Sturmian bounds for Li₂H₃⁸⁺ as a piece of the triangular lattice

Nuclei 1–5, of charges 1, 3, 3, 1, 1, are fixed in the xy plane at (0,1), (1,0), (1,2), (2,1) and (4,1), with x in units of 0.4 and y in units of 0.4√3. An electron in ℝ³, at distances r₁, …, r₅ from them, has H = −½Δ − 1/r₁ − 3/r₂ − 3/r₃ − 1/r₄ − 1/r₅ in atomic units. We enclose its ground energy E.

Bounds are rounded outwards (lower ones down, upper ones up), and the ratios Mv/v up for E's lower bound and down for its upper one. Gaps and percentages of −E come from the printed bounds.

The point group C₂v makes the sites within {2,3} equivalent. The table gives the distances Rᵢⱼ, the potential of the other charges Zⱼ, and ⟨H⟩ (rounded up) in each nucleus's own 1s orbital. Distances, overlaps and matrices are shown rounded, but used unrounded.
site | to 1 | to 2 | to 3 | to 4 | to 5 | Σ Zⱼ/Rᵢⱼ | 1s energy
1 | 0 | 0.8 | 0.8 | 0.8 | 1.6 | 9.38 | −6.62
2 | 0.8 | 0 | 1.39 | 0.8 | 1.39 | 5.39 | −9.81
4 | 0.8 | 0.8 | 0.8 | 0 | 0.8 | 10.0 | −6.86
5 | 1.6 | 1.39 | 1.39 | 0.8 | 0 | 6.21 | −5.53
Site 2 gives E ≤ −9.81, and merging all 9 units of charge gives E ≥ −40.5.

In the inner product of −½Δ + k²/2, k/rᵢ = Σₙ Pᵢₙ/n, where Pᵢₙ projects on the n² Sturmians of shell n about site i (hydrogen orbitals, all with exponent k). So H ≥ −k²/2 exactly when K = Σ ZᵢPᵢₙ/n is at most k (Birman–Schwinger). Past shell N, replacing 1/n by 1/(N+1) raises K and gives a lower bound on E, while replacing it by 0 gives an upper bound. As Σₙ Pᵢₙ = 1, either leaves a finite matrix.

For N = 1, K ≤ 4.5 + ½Σ ZᵢPᵢ₁, and that sum's nonzero eigenvalues are those of Mᵢⱼ = S(Rᵢⱼ)Zⱼ, with the overlap S(R) = (1+kR)e^(−kR). For a positive v, the top one lies between the least and greatest (Mv)ᵢ/vᵢ (Collatz–Wielandt). At k = 6.1, S(0.8) = 0.045, S(1.39) = 0.0020 and S(1.6) = 0.00062. Here are M, with its columns summed over equivalent sites, and a v:
M | 1 | 2,3 | 4 | 5 | v | Mv/v
1 | 1 | 0.268 | 0.045 | 0.001 | 1 | 1.314
2 | 0.045 | 3.006 | 0.045 | 0.002 | 1 | 3.098
4 | 0.045 | 0.268 | 1 | 0.045 | 1 | 1.358
5 | 0.001 | 0.012 | 0.045 | 1 | 1 | 1.058
So K ≤ 4.5 + 3.098/2 ≤ 6.1, and E ≥ −18.605.
For the upper bound, K ≥ Σ ZᵢPᵢ₁. At k = 3.4, S(0.8) = 0.245, S(1.39) = 0.051 and S(1.6) = 0.028. Here are M, with its columns summed over equivalent sites, and a v:
M | 1 | 2,3 | 4 | 5 | v | Mv/v
1 | 1 | 1.470 | 0.245 | 0.028 | 3 | 3.695
2 | 0.245 | 3.154 | 0.245 | 0.051 | 5 | 3.448
4 | 0.245 | 1.470 | 1 | 0.245 | 3 | 3.695
5 | 0.028 | 0.308 | 0.245 | 1 | 0 | –
So K reaches 3.448 ≥ 3.4, and E ≤ −5.78.

More shells, with k tuned, give these bounds in interval arithmetic. Only functions invariant under C₂v are needed, as the ground state is positive.
N | functions | tail 9/(N+1) | lower | upper | gap/(−E) | time
1 | 4 | 9/2 | −18.1 | −5.9 | 113% | 30 ms
2 | 13 | 3 | −13.0 | −7.9 | 47% | 30 ms
3 | 31 | 9/4 | −11.5 | −9.5 | 19% | 30 ms
4 | 59 | 9/5 | −11.08 | −10.30 | 7.2% | 30 ms
6 | 158 | 9/7 | −10.88 | −10.62 | 2.4% | 60 ms
8 | 330 | 1 | −10.83 | −10.70 | 1.2% | 0.1 s
12 | 973 | 9/13 | −10.796 | −10.754 | 0.39% | 1.4 s
15 | 1796 | 9/16 | −10.789 | −10.766 | 0.21% | 4.6 s
From N = 8 to 15 the gap falls like N^−2.8. The upper bound passes site 2's −9.81 by N = 4. An uncertified Ritz calculation in 269 Gaussians gives −10.780.

A cut only misprices the weight beyond it. Here, uncertified, are the N = 15 trial state's weights ⟨Pᵢₙ⟩ in percent, the Gaussians' ⟨1/rᵢ⟩ = −∂E/∂Zᵢ, and the same derivative of the N = 2 lower bound.
site | n=1 | 2 | 3 | 4 | 5 | 6 | n>6 | ⟨1/rᵢ⟩ | at N=2
1 | 18.2 | 38.8 | 27.3 | 7.7 | 2.4 | 1.4 | 4.2 | 1.55 | 1.79
2 | 34.7 | 19.5 | 18.1 | 13.3 | 6.0 | 2.4 | 6.0 | 1.76 | 3.04
4 | 22.4 | 38.7 | 23.7 | 7.4 | 2.4 | 1.3 | 4.1 | 1.64 | 1.79
5 | 0.8 | 6.4 | 23.2 | 34.2 | 17.7 | 4.8 | 12.9 | 0.811 | 1.54
So ⟨−½Δ⟩ ≈ −10.78 + 1.55 + 6×1.76 + 1.64 + 0.811 ≈ 3.8. Cutting only some sites from 8 shells to 2 drops the lower bound from −10.83 to −11.84 for {2,3} (9.4% of −E), −11.14 for {5} (2.9%), −10.92 for {1} (0.84%) and −10.92 for {4} (0.84%).

Multiplying every length by t, at N = 8, with the nuclear repulsion U ≥ 28.95/t:
t | E | gap/(−E) | E + U at least
0.25 | [−24.083, −24.058] | 0.10% | 91.7
0.5 | [−16.709, −16.665] | 0.26% | 41.1
0.75 | [−13.013, −12.942] | 0.55% | 25.5
1 | [−10.83, −10.70] | 1.2% | 18.1
1.25 | [−9.43, −9.23] | 2.2% | 13.7
1.5 | [−8.52, −8.21] | 3.8% | 10.7
2 | [−7.56, −6.90] | 9.6% | 6.91
E rises with t (Lieb–Simon), so each row's lower bound holds out to the next, starting from −40.5 at t = 0. That keeps E + U above Li²⁺'s −4.5 for all t ≤ 2.